The dipole moment μ_z of phthalic anhydride from energy bounds alone

Phthalic anhydride, C₈H₄O₃, has the SMILES O=C1OC(=O)c2ccccc12, whose order numbers its heavy atoms. It is held planar, with these (y, z) in Å and their images under y → −y: O1 (−2.25, 2.37), C2 (−1.15, 1.90), O3 (0, 2.70), C6 (0.70, 0.49), C7 (1.43, −0.69), C8 (0.70, −1.89). Hydrogens lie on the outer bisectors, with C–H = 1.09 Å. Ĥ is the Coulomb Hamiltonian of 8 of its 12 valence π electrons (68 electrons in all are frozen) in 8 orbitals: π₃² π₄² π₅² π₆² of Hartree–Fock (RHF) in 6-31G, and the lowest 4 of the 5 virtual π combinations closest to the STO-3G space. Its rounded integrals define a finite-basis problem, not the continuum one. Energies are in mEh, with totals counted from E(RHF) = −529.652 Eh. The Fock levels are π₃ −556 (16% each on C11 and C6), π₄ −487 (36% on O3), π₅ −394 (25% each on C8 and C9), π₆ −390 (31% each on C10 and C7), π₇ 85, π₈ 147 (28% each on C10 and C7), π₉ 250 (22% each on C8 and C9) and π₁₀ 279 (23% each on C2 and C4). Percentages are uncertified weights of orbitals on atoms and, below, of vectors in excitations i → a of the RHF determinant (only the largest are listed).

ψ is the lowest of 900 ¹A₁ states (in C₂v), and A is the dipole moment μ_z, Σqz over all charges q, about the centre of nuclear charge (in D). Operators are projected on these states. Enclose ⟨A⟩ in ψ from the concavity of the lowest energy of Ĥ + λA, using a sharp floor under the second level and these trial states, found anew at each λ in fixed orbitals: Ritz vectors in the Hartree–Fock determinant's Krylov spaces. Bounds are rounded outwards. Widths are taken from the printed bounds; other table entries, intermediate steps and diagnostics use unrounded values.

As exceptions, the worked example's bounds on ⟨A⟩, its δ, each λ* and ratios quoted in the text come from the printed numbers. The Ritz bound U is rounded up, and Temple's L down.

Shell by shell, RHF gives −23.705 (frozen electrons) + 2×3.930 (π₃) − 2×7.285 (π₄) + 2×5.787 (π₅) + 2×5.646 (π₆) ≈ −7.55. A's spectrum lies between A₋ = −68 and A₊ = 42. With ψ as a trial state, the lowest ¹A₁ level of Ĥ + λ(A + 7.5) obeys E₀(λ) ≤ E₀(0) + λ(⟨A⟩ + 7.5). So ⟨A⟩ is enclosed by a Ritz bound U ≥ E₀(0) and Temple's L = E − σ²/(β − E) ≤ E₀(±λ), where E and σ are a trial state's mean energy and spread. β is the second level (at λ = 0, 56% π₆ → π₇) rounded down, and is proved by an untimed Cholesky factorization after lifting the lowest state. λ is in mEh per D.

Krylov 4 (4 functions) has U = −53.40. At λ = 5, L = −56.367 − 23.781²/(180 + 56.367) ≈ −58.76, so ⟨A⟩ ≥ −7.5 + (−58.76 + 53.40)/5 ≈ −8.6. At λ = −5, L = −56.471 − 24.605²/(200 + 56.471) ≈ −58.84, so ⟨A⟩ ≤ −7.5 + (−53.40 + 58.84)/5 ≈ −6.4.
λ | E | σ | β | L | ⟨A⟩
−20 | −97.45 | 44.0 | 143 | −105.51 | ≤ −4.8
−10 | −65.10 | 30.0 | 195 | −68.57 | ≤ −5.9
−5 | −56.47 | 24.6 | 200 | −58.84 | ≤ −6.4
−2 | −53.94 | 22.1 | 198 | −55.89 | ≤ −6.2
−1 | −53.55 | 21.6 | 197 | −55.42 | ≤ −5.4
0 | −53.41 | 21.3 | 195 | −55.23 | –
1 | −53.50 | 21.2 | 193 | −55.33 | ≥ −9.5
2 | −53.84 | 21.4 | 191 | −55.71 | ≥ −8.7
5 | −56.37 | 23.8 | 180 | −58.76 | ≥ −8.6
10 | −65.98 | 34.1 | 153 | −71.29 | ≥ −9.3
20 | −108.95 | 75.2 | 65 | −141.45 | ≥ −12.0

Summed over excited states, the uncertified curvature −E₀″(0) is χ = 2×1.31²/250 (56% π₆ → π₇) + 2×5.22²/345 (44% π₅ → π₈) + 2×2.86²/395 (21% π₄ → π₈) + 2×1.86²/434 (31% π₄ → π₈) + … ≈ 0.253. If the uncertainty δ = U − L(0) = 1.83 and χ stayed constant, ±λ would give a width of 2δ/λ + χλ, which is least, 1.9, at λ* = √(3.66/0.253) ≈ 3.8. Of the actual 2.2, rounding aside, about 59% comes from curvature, 35% from the errors of L and the rest from the error of U. Upper bounds E cannot replace L: doing so at λ = ±0.02 would claim [−7.4757, −7.4708], and miss the true −7.4662.

For each trial space, trying round λ in a range set by λ*, the excitation gap and A's spread, and with the width in units of 0.0821, the distance from RHF's −7.5483 to the uncertified true −7.4662:
trial | dimension | ms each | δ | λ* | best λ tried | lower | upper | width
RHF | 1 | <0.1 | 230 | 43 | 10, −20 | −41 | 17 | 710
Krylov 2 | 2 | 0.9 | 27 | 15 | ±10 | −14 | −3 | 130
Krylov 4 | 4 | 2 | 1.8 | 3.8 | ±5 | −8.6 | −6.4 | 27
Krylov 6 | 6 | 2 | 0.089 | 0.84 | ±1 | −7.69 | −7.24 | 5.5
Krylov 8 | 8 | 3 | 0.0074 | 0.24 | ±0.2 | −7.53 | −7.40 | 1.6
Krylov 12 | 12 | 4 | 5.1×10⁻⁵ | 0.020 | ±0.02 | −7.472 | −7.461 | 0.13

From Krylov 4 to Krylov 12, δ shrinks 35000-fold and the width 200-fold. The RHF value, −7.5483, is first excluded by Krylov 8, and Krylov 12 proves that correlation in this space raises ⟨A⟩ by 0.076 to 0.088 D. ⟨A⟩ is negative, as Krylov 2 is the first to prove. Of the uncertified shift, 0.082, changes of occupation (chiefly π₅ −0.055, π₆ −0.057, π₇ +0.046, π₈ +0.052 and π₉ +0.029) supply −0.323. The other 0.405 is off-diagonal, A_pq times the density matrix, with its largest terms from π₇–π₉ (2×6.33×0.0192 ≈ 0.24) and π₈–π₁₀ (2×5.33×0.0148 ≈ 0.16).